Exact dimer ground states of a spin-(½, ½, 2, 2) chain with two dimers per cell

Each cell n ∈ ℤ has spins aₙ, bₙ, cₙ and dₙ of lengths ½, ½, 2 and 2 (ħ = 1), in that order. With Tₙ = aₙ + bₙ and Uₙ = cₙ + dₙ,

H = D + λV, D = Σₙ [0.5 Tₙ² + 0.5 Uₙ²], V = Σₙ [cₙ·Tₙ₊₁ + dₙ·Tₙ₊₁ + cₙ₊₁·Uₙ].

Singlets on these dimers have energy 0. Bracket the range −λ₋ ≤ λ ≤ λ₊ in which no state is lower.

Bounds are rounded outwards (lower ones down, upper ones up), but values after ≈ are rounded to the nearest. Percentages come from the printed bounds.

If C is a spin, or a sum of spins, outside a dimer of total spin T, and has length at most ℓ, then −r T²/2 ≤ C·T ≤ ℓ T²/2, with r = 1 for ℓ = ½ and ℓ + 1 otherwise, the triplet being the worst case. H ≥ 0 as long as each dimer's term in D pays for its terms in λV.

For λ > 0, the terms of V, grouped by dimer, obey (cₙ₋₁ + dₙ₋₁)·Tₙ ≥ −5 Tₙ²/2 and cₙ₊₁·Uₙ ≥ −3 Uₙ²/2, so λ₊ ≥ 1/5. H is also the sum of the translates of

0.5 T₂² + 0.5 U₁² + λ[c₁·T₂ + d₁·T₂ + c₂·U₁],

which on c₁…c₂ first turns negative at |λ| = 0.5000 for total spin 0, 1/3 for 1, 0.5000 for 2 and 1.1000 for 3 (and no sooner for any other), so λ₊ ≥ 1/3.

Any state with ⟨λV⟩ < 0 wins once |λ| > ⟨D⟩/|⟨V⟩|. Trial states that gained little or nothing are left out. As a product state that repeats every two cells, couple a₂ + c₂ (spin 5/2) with d₁ to total spin ½, pointing down, so that ⟨d₁·a₂⟩ = −7/5, ⟨d₁·c₂⟩ = −28/5, ⟨aᶻ₂⟩ = −7/30, ⟨cᶻ₂⟩ = −14/15 and ⟨dᶻ₁⟩ = 2/3; likewise b₃ + c₃ with d₂, pointing up; point a₁ up and b₂ down. Per cell this has ⟨D⟩ = 337/45 and ⟨V⟩ = −80/9, so λ₊ ≤ 337/400 ≈ 0.8425. The best state of a finite run, with singlets elsewhere, gives λ₊ ≤ 0.6093 on c₁…d₂ (total spin 1). Matrix-product states of bond dimension χ give λ₊ ≤ 0.9102/1.8535 ≤ 0.4911 (χ = 8) and 0.6705/1.4968 ≤ 0.448 (χ = 16). Sharing each term among its copies in a cluster, equally or optimally, gives these lower bounds on λ₊:

best cluster tried of each length | equal shares | optimized | short of 0.448 by | time
c₁…c₂ | 0.333 | 1/3 | 26% | 0.04 s
c₁…d₂ | 0.304 | 0.345 | 23% | 0.2 s
b₁…d₂ | 0.304 | 0.345 | 23% | 0.5 s
a₁…d₂ | 0.304 | 0.345 | 23% | 3 s

So 0.345 ≤ λ₊ ≤ 0.448. The lower bound comes from the row c₁…d₂, and the upper from the state with χ = 16, by separate certificates that are not printed.

For λ < 0, the terms of −V, grouped by dimer, obey −(cₙ₋₁ + dₙ₋₁)·Tₙ ≥ −4 Tₙ²/2 and −cₙ₊₁·Uₙ ≥ −2 Uₙ²/2, so λ₋ ≥ 1/4. H is also the sum of the translates of

0.5 T₂² + 0.5 U₁² + λ[c₁·T₂ + d₁·T₂ + c₂·U₁],

which on c₁…c₂ first turns negative at |λ| = 0.5000 for total spin 3, 0.6667 for 4, 0.6667 for 5 and 0.7778 for 6 (and no sooner for any other), so λ₋ ≥ 0.5.

As a product state that repeats every cell, point a₁, b₁, c₁, d₁ up. Per cell this has ⟨D⟩ = 11 and ⟨V⟩ = 12, so λ₋ ≤ 11/12 ≈ 0.9167. Finite runs give λ₋ ≤ 0.7387 on c₁…d₂ (total spin 1). Matrix-product states give λ₋ ≤ 1.0792/1.6942 ≤ 0.637 (χ = 8), 0.7182/1.2237 ≤ 0.587 (χ = 16) and 0.6492/1.1166 ≤ 0.5815 (χ = 32). Optimally weighted clusters of up to 8 spins add nothing visible to 0.5. So 0.5 ≤ λ₋ ≤ 0.5815. The upper bound comes from the state with χ = 32, by a separate certificate that is not printed.